Raising a lower bound with batches of operators: one empty orbital and two lone pairs of thiozone with its S1–S2 and S2–S3 bonds stretched to 4.40 Å

Thiozone (S₃, SMILES S=S=S, with its heavy atoms numbered from the left), with its S1–S2 and S2–S3 bonds stretched from 1.93 to 4.40 Å. It lies in the yz plane. We keep 4 electrons in 7 localized RHF/cc-pVDZ orbitals, and freeze the other 44. Filled in the mean field: 1 = p(S1), 2 = px(S1). Empty: 3 = p′(S1), 4 = outer d(S1), 5 = outer d′(S1), 6 = outer px(S1), 7 = outer p(S1). Outer orbitals lie beyond the valence shells.

Let a_p and b_p remove an up and a down electron from orbital p, and E_pq = a_p†a_q + b_p†b_q. Then H = Σ h_pq E_pq + ½ Σ (pq|rs) (E_pq E_rs − δ_qr E_ps) is defined by these rounded integrals, with h_pq = h_qp and (pq|rs) = (qp|rs) = (rs|pq). Any others are set to zero. That can drop small repulsion integrals, apart from their mean field, which we add to h. With that and the rounding, this H is only a model of the active space. Energies are in millihartree.
h11 = −1685, h22 = −1685, h33 = −1687, h44 = −918, h55 = −918, h66 = −786, h77 = −786, h17 = 272, h26 = 272
(11|11) = 474, (11|22) = 421, (11|33) = 422, (11|44) = 476, (11|55) = 476, (11|66) = 370, (11|77) = 407, (22|22) = 474, (22|33) = 422, (22|44) = 476, (22|55) = 476, (22|66) = 407, (22|77) = 370, (33|33) = 477, (33|44) = 435, (33|55) = 435, (33|66) = 371, (33|77) = 371, (44|44) = 532, (44|55) = 500, (44|66) = 404, (44|77) = 404, (55|55) = 532, (55|66) = 404, (55|77) = 404, (66|66) = 372, (66|77) = 337, (77|77) = 372
(12|12) = 26, (13|13) = 26, (14|14) = 81, (15|15) = 81, (16|16) = 10, (17|17) = 74, (23|23) = 26, (24|24) = 81, (25|25) = 81, (26|26) = 74, (27|27) = 10, (34|34) = 12, (35|35) = 12, (36|36) = 10, (37|37) = 10, (45|45) = 16, (46|46) = 20, (47|47) = 20, (56|56) = 20, (57|57) = 20, (67|67) = 18
(11|17) = −101, (11|26) = −89, (22|17) = −89, (22|26) = −101, (33|17) = −90, (33|26) = −90, (44|17) = −105, (44|26) = −105, (55|17) = −105, (55|26) = −105, (66|17) = −71, (66|26) = −76, (77|17) = −75, (77|26) = −71
(12|16) = −6, (12|27) = −6, (12|67) = 19, (13|37) = −6, (14|25) = 45, (14|47) = −28, (14|56) = −15, (15|24) = −45, (15|46) = 15, (15|57) = −28, (16|27) = 10, (16|67) = −2, (17|26) = 55, (23|36) = −6, (24|46) = −28, (24|57) = 15, (25|47) = −15, (25|56) = −28, (27|67) = −2, (46|57) = −9, (47|56) = 9

E₀ is the lowest energy of this finite-basis H for 4 electrons with total spin 0. ⟨H⟩ is linear in the moments γ_pq = ⟨E_pq⟩ and Γ(pq|rs) = ⟨E_pq E_rs⟩ − δ_qr γ_ps, the spin-free one- and two-electron reduced density matrices (RDMs). As H is real, we can take the state to be real, with γ_pq = γ_qp and Γ(pq|rs) = Γ(rs|pq) = Γ(qp|sr). Minimizing ⟨H⟩ over all values of the moments that meet a chosen set of necessary conditions is a semidefinite program, and gives a lower bound (the variational 2-RDM method, or bootstrap).

Our operators are the excitations E_pq, the triplet excitations M_pq = √6 b_p†a_q, the singlet pairs S_pq = b_q a_p + b_p a_q, the triplet pairs T_pq = √6 a_q a_p, the hole pairs S† and T†, and c_p = √2 a_p and c†. The square roots only clear fractions. Averaging a state over all directions of its spin leaves γ and Γ unchanged, so we always do so, for trial states too. Then γ and Γ determine the averages of our operators' products.

The N-representability conditions that we impose are:
- Sum rules, two for the number of electrons and one for the total spin: Σ γ_pp = 4, Σ_r Γ(pq|rr) = 3γ_pq and Σ_r Γ(pr|rq) = 0.
- Box bounds: 0 ≤ γ_pp ≤ 2, 0 ≤ Γ(pp|qq) ≤ 4, and any other γ is within ±1 and Γ within ±2.
- ⟨A†A⟩ ≥ 0 for each single operator A above.
- The square O†O has ⟨O†O⟩ ≥ 0 for every real combination O of the operators in a chosen basis, so that their moment matrix ⟨A†B⟩ is positive semidefinite. It has a block for each type of operator, and the constant 1 counts as type E. Complete blocks give the P (S, T), Q (S†, T†) and G (E, M) conditions.

This H is small enough to diagonalize, so we do that first. To make a trial state, we take the main kets of the exact lowest state, and optimize and round their amplitudes. This trial state, which we don't normalize, gives an upper bound. In its kets, pq creates the singlet pair a_p†b_q† + a_q†b_p†, and pp creates a_p†b_p†.
ψ = 50|11 22⟩ − 19|11 33⟩ − 19|22 33⟩ − 2|11 44⟩ − 2|11 55⟩ − 2|11 66⟩ − 2|22 44⟩ − 2|22 55⟩ − 2|22 77⟩ + 2|33 44⟩ + 2|33 55⟩ − |14 25⟩ + |15 24⟩ − |17 26⟩ + |33 66⟩ + |33 77⟩
Its energy is U ≈ −4215.044, and its correlation energy, counted from its first ket, is 55. The orbitals hold 1.76, 1.76, 0.45, 0.01, 0.01, 0.00 and 0.00 electrons, each rounded separately. By the gap we mean U minus the lower bound, and by a gain or loss a rise or fall of the lower bound. We also solve with complete blocks beforehand, and use that bound and E₀ to judge our progress and decide when to stop.

We start with these operators in the basis:
Complete blocks: M, T, T†
The bound is then −4297.7.

For a large molecule, one solve for each operator is too slow, so here we add batches of up to 9. A candidate is an operator or small group that would give its block a negative eigenvalue at the minimizer, and its square is that of the lowest eigenvector. In each round we shortlist up to 80 candidates, by cheap estimates that use ψ. Choices are made before rounding, and ties or very near ties are broken arbitrarily. Gains, losses and computed bounds follow from the rounded gaps, so a very small gain or loss shows as zero. Moments, matrix entries, weights and other diagnostics are each rounded from unrounded values, so they can disagree in the last digits, or show as zero when small. Numbers are computed in floating point unless they are called proved. Proved bounds are rounded outwards, and the windows between them come from the printed numbers, as do percentages. By the minimizer we mean the optimal moments, taken near their analytic centre if they aren't unique.

If a square averages to −v at the minimizer, forcing it up to zero should raise the bound by about kv²/2, where k is its stiffness. A new operator often gains more than that, since it allows other squares too. One extra solve gives the stiffness of every square: 1/k = gᵀ(∇²Φ)⁻¹g, where g is the gradient of that average with respect to the independent moments, and Φ = −μ Σ log det is the interior-point solver's barrier, summed over the blocks and scalar inequalities, at the central path's point with μ = gap/200.

Candidates can overlap, if they push the minimizer the same way. With C_ij = g_iᵀ(∇²Φ)⁻¹g_j, the overlap of two is C_ij/√(C_ii C_jj), and a batch's joint estimate is the maximum of w·v − wᵀCw/2 over weights w ≥ 0. We fill batches in several ways: by violation per operator, by estimate per operator, by whatever adds most to the joint estimate per operator, and by estimate within each of the two most promising blocks, if that gives a full batch that is new. To offset the factors √6, we divide the violations in blocks M, T and T† by 3 before comparing them. We then solve again for each batch and keep the best. The gains of single candidates and pairs are shown only for comparison, and the pairs are mostly those with the lowest and highest overlaps.

The dual solution is a certificate: it writes ⟨H⟩ as the bound plus nonnegative terms, such as weighted squares. A term's slack is its value in ψ, so the slacks add up to the gap and show where the bound, or ψ, falls short. In a tight certificate, an operator's square can therefore have a large weight only if the operator nearly annihilates ψ. A certificate's split into squares isn't unique, so squares that we quote in different places can come from different splits.

Round 1. The gap is 82.7.
Slack in each block or other part of the certificate, leaving out any that rounds to zero: single operators 9, M 57, T 17.
Terms with most slack, taking at most one from each block: the square of M45 − M54 + 0.5 M12 − 0.49 M21 + … with weight 18 has 13; the square of T45 − 0.34 T67 + 0.19 T12 + 0.07 T16 + … with weight 138 has 12.
The off-diagonal moments that lower the minimizer's energy most, relative to ψ, are Γ(17|26) = −0.38 (−0.06 in ψ; coefficient 110 in ⟨H⟩, counting every term with this moment), Γ(14|25) = −0.31 (−0.09 in ψ; coefficient 90 in ⟨H⟩) and Γ(15|24) = 0.31 (0.09 in ψ; coefficient −90 in ⟨H⟩).
The candidates in any of the batches:
add | lowest eigenvector of the enlarged matrix | eigenvalue −v | eigenvector's square in ψ | k | kv²/2 | gain
E17, E62 | E17 + 0.2 E62 | −0.058 | 0.058 | 3300 | 5.6 | 8.5
E26, E71 | E26 + 0.2 E71 | −0.058 | 0.058 | 3300 | 5.6 | 8.5
S11, S22, S33, S55 | 0.7 S55 + 0.6 S33 + 0.3 S11 + 0.3 S22 | −0.44 | 0.12 | 85 | 8.2 | 9.6
S14, S25 | 0.7 S14 + 0.7 S25 | −0.048 | 0.0006 | 1800 | 2.1 | 5.7
S11†, S22†, S33† | 0.6 S11† + 0.6 S22† + 0.4 S33† | −0.54 | 0.030 | 68 | 10 | 3.0
S11†, S22†, S33†, S55† | 0.6 S11† + 0.6 S22† + 0.4 S33† + 0.1 S55† | −0.61 | 0.053 | 74 | 14 | 4.4
Some pairs of them:
one | other | overlap | gain from both
E17, E62 | E26, E71 | 0.66 | 18.7
S11, S22, S33, S55 | S11†, S22†, S33†, S55† | 0.16 | 12.1
S14, S25 | S11†, S22†, S33† | −0.26 | 12.7
S14, S25 | S11†, S22†, S33†, S55† | −0.24 | 14.4
The batches:
filled by | candidates | sum of estimates | joint estimate | gain
most violated | S11†, S22†, S33†; S11, S22, S33, S55; E17, E62 | 23.8 | 26 | 21.3
highest estimates | S11†, S22†, S33†, S55†; E26, E71; E17, E62 | 25.2 | 26 | 25.1
best joint estimate | S11†, S22†, S33†, S55†; E26, E71; S14, S25 | 21.7 | 30 | 23.9
We keep E17, E26, E62, E71, S11†, S22†, S33† and S55†.

Round 2. The gap is 57.6.
Slack by part: single operators 7, E 1, M 33, S† 2, T 15.
Terms with most slack: the square of T45 + 0.16 T12 − 0.09 T67 + 0.06 T16 + … with weight 186 has 12; the square of M14 − 0.93 M25 − 0.3 M56 + 0.3 M47 + … with weight 61 has 9.
Off the diagonal, the energy is lowered most by γ26 = −0.08 (0.00 in ψ; coefficient 544 in ⟨H⟩), γ17 = −0.08 (0.00 in ψ; coefficient 544 in ⟨H⟩), Γ(15|24) = 0.37 (0.09 in ψ; coefficient −90 in ⟨H⟩) and Γ(14|25) = −0.37 (−0.09 in ψ; coefficient 90 in ⟨H⟩).
The candidates in any of the batches:
add | eigenvector | −v | in ψ | k | kv²/2 | gain
1 | 0.7 E26 + 0.7 E17 + 0.09 E62 + 0.1 + … | −0.015 | 0.019 | 5000 | 0.6 | 1.7
E11 | 0.7 E17 + 0.7 E26 + 0.09 E62 + 0.07 E11 + … | −0.017 | 0.021 | 3800 | 0.5 | 1.7
E15, E24, E42, E51 | 0.7 E15 − 0.7 E24 − 0.2 E42 + 0.2 E51 | −0.12 | 0.074 | 720 | 5.2 | 12.9
E15, E42, E51 | E15 − 0.2 E42 + 0.1 E51 | −0.065 | 0.047 | 2800 | 5.9 | 10.3
E22 | 0.7 E26 + 0.7 E17 + 0.09 E71 + 0.07 E22 + … | −0.017 | 0.021 | 3800 | 0.5 | 1.7
E25, E41, E52 | E25 + 0.2 E41 + 0.1 E52 | −0.065 | 0.047 | 2800 | 5.9 | 10.3
E77 | 0.9 E26 + 0.3 E77 + 0.3 E17 + 0.08 E71 + … | −0.00086 | 0.0043 | 11000 | <0.1 | 0.0
S11, S22, S33, S44 | 0.7 S44 + 0.6 S33 + 0.2 S11 + 0.2 S22 | −0.35 | 0.076 | 65 | 4.0 | 8.5
S14, S25 | 0.7 S14 + 0.7 S25 | −0.064 | 0.0006 | 2200 | 4.5 | 10.1
S15, S24 | 0.7 S15 − 0.7 S24 | −0.064 | 0.0006 | 2200 | 4.5 | 10.1
S44† | 0.6 S11† + 0.6 S22† + 0.4 S33† + 0.2 S44† + … | −0.10 | 0.16 | 340 | 1.7 | 2.1
Some pairs of them:
one | other | overlap | gain from both
1 | E11 | 0.93 | 1.7
1 | E22 | 0.93 | 1.7
E15, E24, E42, E51 | S14, S25 | −0.50 | 22.9
E77 | S44† | 0.01 | 2.1
The batches:
filled by | candidates | sum of estimates | joint estimate | gain
most violated | S44†; S11, S22, S33, S44; S14, S25; S15, S24 | 14.7 | 15 | 25.0
highest estimates | S14, S25; S15, S24; E15, E42, E51; S44†; 1 | 17.2 | 16 | 24.4
best joint estimate | S15, S24; S14, S25; E15, E24, E42, E51; E77 | 14.2 | 20 | 23.0
block E only | E15, E42, E51; E25, E41, E52; 1; E22; E11 | 13.4 | 20 | 23.9
We keep S11, S14, S15, S22, S24, S25, S33, S44 and S44†.

Round 3. The gap is 32.6.
The candidates in any of the batches:
add | eigenvector | −v | in ψ | k | kv²/2 | gain
E14, E25, E41, E52 | 0.7 E25 + 0.7 E14 + 0.2 E52 + 0.2 E41 | −0.078 | 0.033 | 390 | 1.2 | 1.1
E14, E52 | E14 + 0.2 E52 | −0.029 | 0.033 | 1900 | 0.8 | 0.7
E15, E24, E42, E51 | 0.7 E15 − 0.7 E24 + 0.2 E51 − 0.2 E42 | −0.078 | 0.033 | 390 | 1.2 | 1.1
E15, E42 | E15 − 0.2 E42 | −0.029 | 0.033 | 1900 | 0.8 | 0.7
E22 | 0.7 E17 + 0.7 E26 + 0.08 E71 + 0.06 E22 + … | −0.014 | 0.017 | 3600 | 0.4 | 1.0
E25, E41 | E25 + 0.2 E41 | −0.029 | 0.033 | 1900 | 0.8 | 0.7
E44, E55 | 0.7 E55 − 0.7 E44 − 0.03 E17 − 0.03 E26 + … | −0.023 | 0.015 | 3200 | 0.8 | 0.9
S17 | 0.7 S17 − 0.5 S44 − 0.4 S33 − 0.1 S22 + … | −0.013 | 0.036 | 400 | <0.1 | 0.1
S26 | 0.7 S26 − 0.5 S44 − 0.4 S33 − 0.1 S11 + … | −0.013 | 0.036 | 400 | <0.1 | 0.1
S46 | 0.7 S24 − 0.7 S46 + … | −0.0051 | 0.0039 | 4600 | 0.1 | 0.1
S47 | 0.7 S14 − 0.7 S47 + … | −0.0051 | 0.0039 | 4700 | 0.1 | 0.1
S55 | 0.7 S55 + 0.6 S33 + 0.2 S11 + 0.2 S22 + … | −0.21 | 0.071 | 64 | 1.4 | 3.6
S56 | 0.8 S25 − 0.6 S56 + … | −0.0044 | 0.0052 | 3400 | <0.1 | 0.1
S57 | 0.8 S15 − 0.6 S57 + … | −0.0044 | 0.0052 | 3400 | <0.1 | 0.1
S66 | 0.7 S66 + 0.6 S33 + 0.2 S44 + 0.2 S22 + … | −0.15 | 0.071 | 63 | 0.7 | 1.1
S77 | 0.7 S77 + 0.6 S33 + 0.2 S11 + 0.2 S44 + … | −0.15 | 0.072 | 63 | 0.7 | 1.1
S66† | 0.7 S22† + 0.6 S11† + 0.4 S33† + 0.07 S66† + … | −0.017 | 0.046 | 470 | 0.1 | 0.2
S77† | 0.7 S11† + 0.6 S22† + 0.4 S33† + 0.07 S77† + … | −0.017 | 0.046 | 470 | 0.1 | 0.2
Some pairs of them:
one | other | overlap | gain from both
E14, E25, E41, E52 | E15, E24, E42, E51 | −0.82 | 20.5
E14, E52 | E25, E41 | 0.90 | 1.1
E15, E42 | E44, E55 | 0.19 | 1.1
S66† | S77† | 0.86 | 0.4
The batches:
filled by | candidates | sum of estimates | joint estimate | gain
most violated | S55; S77; S66; E14, E25, E41, E52; S66†; S77† | 4.2 | 2.8 | 6.9
highest estimates | S55; S77; S66; E44, E55; E15, E42; E25, E41 | 5.2 | 6.6 | 11.6
best joint estimate | S55; E44, E55; E22; S77; E15, E24, E42, E51 | 4.5 | 4.0 | 6.3
block E only | E44, E55; E15, E42; E25, E41; E14, E52; E22 | 3.6 | 5.9 | 10.7
block S only | S55; S77; S66; S47; S46; S26; S17; S57; S56 | 3.0 | 2.0 | 7.2
We keep E15, E25, E41, E42, E44, E55, S55, S66 and S77. To see why E25 and E41 go together, note that E25|14 25⟩ = 2 E41|11 22⟩ and E25|15 24⟩ = −E41|11 22⟩. In ψ, |14 25⟩, |15 24⟩ and |11 22⟩ have amplitudes −1, 1 and 50, so they cancel in E25 + 0.06 E41. Its square averages to 0.0057 in ψ, against 0.010 for E25 alone. The new certificate has E41 in the square of E25 + 0.13 E41, with weight 170, and its cross terms with E41 supply 44 of the coefficient 90 of Γ(14|25) in ⟨H⟩.

Round 4. The gap is 20.95.
Terms with most slack: the square of T45 − 0.15 T67 + 0.1 T12 + … with weight 197 has 3.0; the square of E15 − 0.13 E42 with weight 170 has 2.7.
The candidates in any of the batches:
add | eigenvector | −v | in ψ | k | kv²/2 | gain
1 | 0.7 E26 + 0.7 E17 + 0.08 E62 + 0.1 + … | −0.011 | 0.013 | 7100 | 0.43 | 1.22
E11 | 0.7 E26 + 0.7 E17 + 0.08 E62 + 0.06 E11 + … | −0.014 | 0.017 | 4400 | 0.43 | 1.31
E14 | 0.8 E25 + 0.6 E14 + 0.1 E41 | −0.010 | 0.016 | 8900 | 0.45 | 0.90
E22 | 0.7 E17 + 0.7 E26 + 0.08 E71 + 0.06 E22 + … | −0.014 | 0.017 | 4500 | 0.44 | 1.31
E24 | 0.8 E15 − 0.6 E24 − 0.1 E42 | −0.010 | 0.016 | 8900 | 0.45 | 0.90
E24, E51 | 0.7 E24 − 0.6 E15 − 0.1 E51 + 0.1 E42 | −0.046 | 0.015 | 2500 | 2.6 | 4.49
E51 | E15 − 0.1 E42 + 0.08 E51 | −0.011 | 0.013 | 23000 | 1.4 | 1.20
E52 | E25 + 0.1 E41 + 0.08 E52 | −0.011 | 0.013 | 23000 | 1.4 | 1.20
E56 | 0.8 E25 − 0.5 E56 + 0.1 E41 | −0.0057 | 0.012 | 6800 | 0.11 | 0.13
E57 | 0.8 E15 − 0.5 E57 − 0.1 E42 | −0.0056 | 0.012 | 6800 | 0.11 | 0.13
S17 | 0.8 S17 − 0.5 S55 − 0.2 S33 − 0.2 S66 + … | −0.012 | 0.012 | 1000 | 0.07 | 0.26
S26 | 0.8 S26 − 0.5 S55 − 0.2 S33 − 0.2 S77 + … | −0.012 | 0.012 | 1000 | 0.07 | 0.26
S77† | 0.7 S11† + 0.6 S22† + 0.5 S33† + 0.03 S77† + … | −0.0028 | 0.014 | 750 | <0.01 | 0.03
Some pairs of them:
one | other | overlap | gain from both
1 | E11 | 0.92 | 1.31
1 | E22 | 0.92 | 1.31
E14 | E24, E51 | −0.41 | 7.24
E56 | E57 | −0.14 | 0.41
The batches:
filled by | candidates | sum of estimates | joint estimate | gain
most violated | E24, E51; E11; E22; S26; S17; 1; E52; E14 | 5.89 | 6.9 | 15.52
highest estimates | E52; E51; 1; E22; E11; E24; E14; E56; E57 | 5.22 | 4.7 | 15.92
best joint estimate | E52; E51; 1; E24; E14; S26; S17; S77†; E11 | 4.70 | 4.8 | 15.54
We keep the constant, E11, E14, E22, E24, E51, E52, E56 and E57.

Round 5. The gap is 5.03.
Terms with most slack: the square of E26 + E17 + 0.1 E62 + 0.1 E71 + … with weight 215 has 0.7; the square of T25 − T14 − 0.07 T56 + 0.04 T47 with weight 92 has 0.34; the square of M17 + M26 + 0.2 M55 + 0.17 M44 + … with weight 43 has 0.29.
The candidates in any of the batches:
add | eigenvector | −v | in ψ | k | kv²/2 | gain
E33 | 0.6 E17 + 0.6 E26 − 0.1 E33 + 0.4 + … | −0.00079 | 0.0016 | 210000 | 0.07 | 0.13
E34, E43 | E34 − 0.1 E43 | −0.0078 | 0.0039 | 6500 | 0.20 | 0.23
E45, E54 | 0.7 E54 − 0.7 E45 | −0.0034 | <0.00001 | 45000 | 0.26 | 0.43
E46 | 0.7 E15 − 0.6 E24 + 0.4 E46 − 0.1 E57 + … | −0.0016 | 0.0010 | 44000 | 0.06 | 0.11
E47 | 0.7 E25 + 0.6 E14 − 0.4 E47 − 0.1 E56 + … | −0.0016 | 0.0010 | 44000 | 0.06 | 0.11
E66 | 0.9 E17 + 0.2 E66 + 0.2 E26 + 0.06 E62 + … | −0.00090 | 0.0019 | 83000 | 0.03 | 0.10
E77 | 0.9 E26 + 0.2 E77 + 0.2 E17 + 0.06 E71 + … | −0.00090 | 0.0019 | 83000 | 0.03 | 0.10
S17, S26 | 0.5 S55 − 0.5 S17 − 0.5 S26 + 0.2 S44 + … | −0.0075 | 0.0036 | 2400 | 0.07 | 0.13
S66† | 0.7 S22† + 0.5 S11† + 0.5 S33† + 0.03 S66† + … | −0.0041 | 0.010 | 2600 | 0.02 | 0.05
S66†, S77† | 0.6 S11† + 0.6 S22† + 0.5 S33† + 0.05 S44† + … | −0.0073 | 0.0090 | 3400 | 0.09 | 0.11
S77† | 0.7 S11† + 0.5 S22† + 0.5 S33† + 0.03 S77† + … | −0.0041 | 0.010 | 2600 | 0.02 | 0.05
Some pairs of them:
one | other | overlap | gain from both
E33 | E66 | 0.79 | 0.13
E33 | E77 | 0.79 | 0.13
E34, E43 | E45, E54 | −0.19 | 0.63
S17, S26 | S66†, S77† | 0.07 | 0.24
The batches:
filled by | candidates | sum of estimates | joint estimate | gain
most violated | S66†; S77†; E34, E43; S17, S26; E45, E54; E46 | 0.63 | 0.74 | 1.05
highest estimates | E45, E54; E34, E43; E33; E46; E47; S66†, S77† | 0.74 | 0.69 | 1.04
best joint estimate | E45, E54; E34, E43; S17, S26; E33; S66†, S77† | 0.69 | 0.83 | 1.09
block E only | E45, E54; E34, E43; E33; E46; E47; E77; E66 | 0.71 | 0.60 | 0.92
We keep E33, E34, E43, E45, E54, S17, S26, S66† and S77†. The sum E11 + E22 + E33 counts the electrons in p(S1), px(S1) and p′(S1) together, and that number fluctuates much less than its parts: its variance is 0.060 in ψ, against 0.69 for E33 alone. The new certificate has E33 in the square of E17 + E26 − 0.05 E33 − 0.04 E11 + 0.18 + …, with weight 223.

Round 6. The gap is 3.94.
The candidates in any of the batches:
add | eigenvector | −v | in ψ | k | kv²/2 | gain
E12 | 0.7 E54 − 0.7 E45 + 0.019 E12 | −0.000087 | 0.000091 | 4000000 | 0.02 | 0.03
E12, E21 | 0.6 E12 − 0.6 E21 + 0.4 E54 − 0.4 E45 | −0.0084 | 0.0019 | 690 | 0.02 | 0.17
E16 | 0.7 E16 − 0.5 E45 + 0.5 E54 | −0.0020 | 0.00061 | 11000 | 0.02 | 0.02
E21 | 0.7 E54 − 0.7 E45 − 0.019 E21 | −0.000087 | 0.000091 | 4000000 | 0.02 | 0.03
E27 | 0.7 E27 + 0.5 E45 − 0.5 E54 | −0.0020 | 0.00061 | 11000 | 0.02 | 0.02
E35, E53 | E35 − 0.1 E53 | −0.0071 | 0.0041 | 5300 | 0.13 | 0.11
E46 | 0.7 E15 − 0.6 E24 + 0.2 E46 − 0.1 E57 + … | −0.00035 | 0.00068 | 120000 | 0.01 | 0.03
E47 | 0.7 E25 + 0.6 E14 − 0.2 E47 − 0.1 E56 + … | −0.00034 | 0.00068 | 130000 | 0.01 | 0.03
E67 | 0.7 E54 − 0.6 E45 + 0.4 E67 | −0.0013 | 0.00058 | 22000 | 0.02 | 0.05
E76 | 0.7 E54 − 0.6 E45 − 0.4 E76 | −0.0013 | 0.00058 | 22000 | 0.02 | 0.05
S46, S57 | 0.7 S46 + 0.7 S57 − 0.2 S15 − 0.08 S24 | −0.0053 | 0.00045 | 2400 | 0.03 | 0.10
S47, S56 | 0.7 S47 − 0.7 S56 + 0.2 S25 − 0.08 S14 | −0.0054 | 0.00045 | 2400 | 0.03 | 0.10
Some pairs of them:
one | other | overlap | gain from both
E12 | E21 | 0.98 | 0.17
E12 | S47, S56 | 0.03 | 0.14
E67 | E76 | 0.99 | 0.05
S46, S57 | S47, S56 | −0.30 | 0.17
The batches:
filled by | candidates | sum of estimates | joint estimate | gain
most violated | E12, E21; E35, E53; S47, S56; S46, S57; E16 | 0.23 | 0.25 | 0.35
highest estimates | E35, E53; E27; E16; E67; E76; S47, S56; E12 | 0.26 | 0.23 | 0.46
best joint estimate | E35, E53; E27; E16; E67; E46; E47; S47, S56 | 0.24 | 0.24 | 0.51
block E only | E35, E53; E27; E16; E67; E76; E12; E21; E46 | 0.26 | 0.23 | 0.54
We keep E12, E16, E21, E27, E35, E46, E53, E67 and E76. Note that E35|11 55⟩ = E53|11 33⟩. These kets have amplitudes −2 and −19 in ψ, so they cancel in E35 − 0.11 E53. Its square averages to 0.0037 in ψ, against 0.0086 for E35 alone. The new certificate has E53 in the square of E35 − 0.12 E53, with weight 2.8.

With 53 operators added, the bound is −4218.44 and the gap is 3.40. We stop here, because little is left to gain in this way.

To judge what completing one block would gain, we can add up kv²/2 over the negative eigenvectors that it would have at the last minimizer:
block | lowest eigenvalue | Σ kv²/2 | gain
E | −0.00019 | 0.01 | 0.04
S | −0.0044 | 0.14 | 0.23
S† | −0.00053 | <0.01 | 0.01
Completing every block, which gives all of P, Q and G, would leave a gap of 3.12. Adding the T1 and T2 conditions as well, ⟨O†O + OO†⟩ ≥ 0 for every cubic O, would leave 0.972.

Call an orbital full if it holds over 1.5 electrons in ψ, empty if under 0.5, and otherwise half-full. This is what the bound loses when a whole class of operators is taken out of the basis, leaving aside the constant and any linear operators:
block | takes electrons from | puts them into | operators | loss
E | full | full | 4 | 0.10
E | empty | full | 8 | 41.2
E | empty | empty | 14 | 1.70
E | full | empty | 6 | 41.2
M | full | full | 4 | 0.00
M | empty | full | 10 | 10.93
M | full | empty | 10 | 8.96
M | empty | empty | 25 | 0.37
S | full, full | – | 2 | 6.48
S | empty, full | – | 6 | 1.82
S | empty, empty | – | 5 | 7.99
S† | – | full, full | 2 | 13.85
S† | – | empty, empty | 5 | 13.85
T | full, full | – | 1 | 0.81
T | empty, full | – | 10 | 4.03
T | empty, empty | – | 10 | 1.97
T† | – | full, full | 1 | 0.00
T† | – | empty, full | 10 | 0.00
T† | – | empty, empty | 10 | 0.00

The sum-of-squares certificate for the conditions that we chose, rounded to rational numbers and verified in exact arithmetic, proves E₀ ≥ −4218.45. These are some of its main squares:
weight | operator | slack
297 | E26 + 0.52 E17 − 0.1 E44 + 0.16 + … | 0.53
216 | T45 + 0.07 T27 + 0.04 T12 − 0.04 T67 + … | 0.02
167 | E15 − E24 + 0.11 E51 − 0.11 E42 + … | 0.10
167 | E14 + E25 + 0.11 E41 + 0.11 E52 + … | 0.10
106 | S44 + S55 − 0.13 S17 + 0.1 S22 + … | 0.13
6.5 | S11† + 0.98 S22† + 0.77 S33† + 0.07 S44† + … | 0.14
Since E26 takes an electron from the nearly empty outer px(S1), it nearly annihilates ψ, and its square averages to only 0.0055 there.

With the trial state, we have proved −4218.45 ≤ E₀ ≤ −4215.04, a window of 3.41, or 6.2% of ψ's correlation energy. Our earlier diagonalization gave E₀ ≈ −4215.90, so the lower bound is off by 2.55 and the upper by 0.86.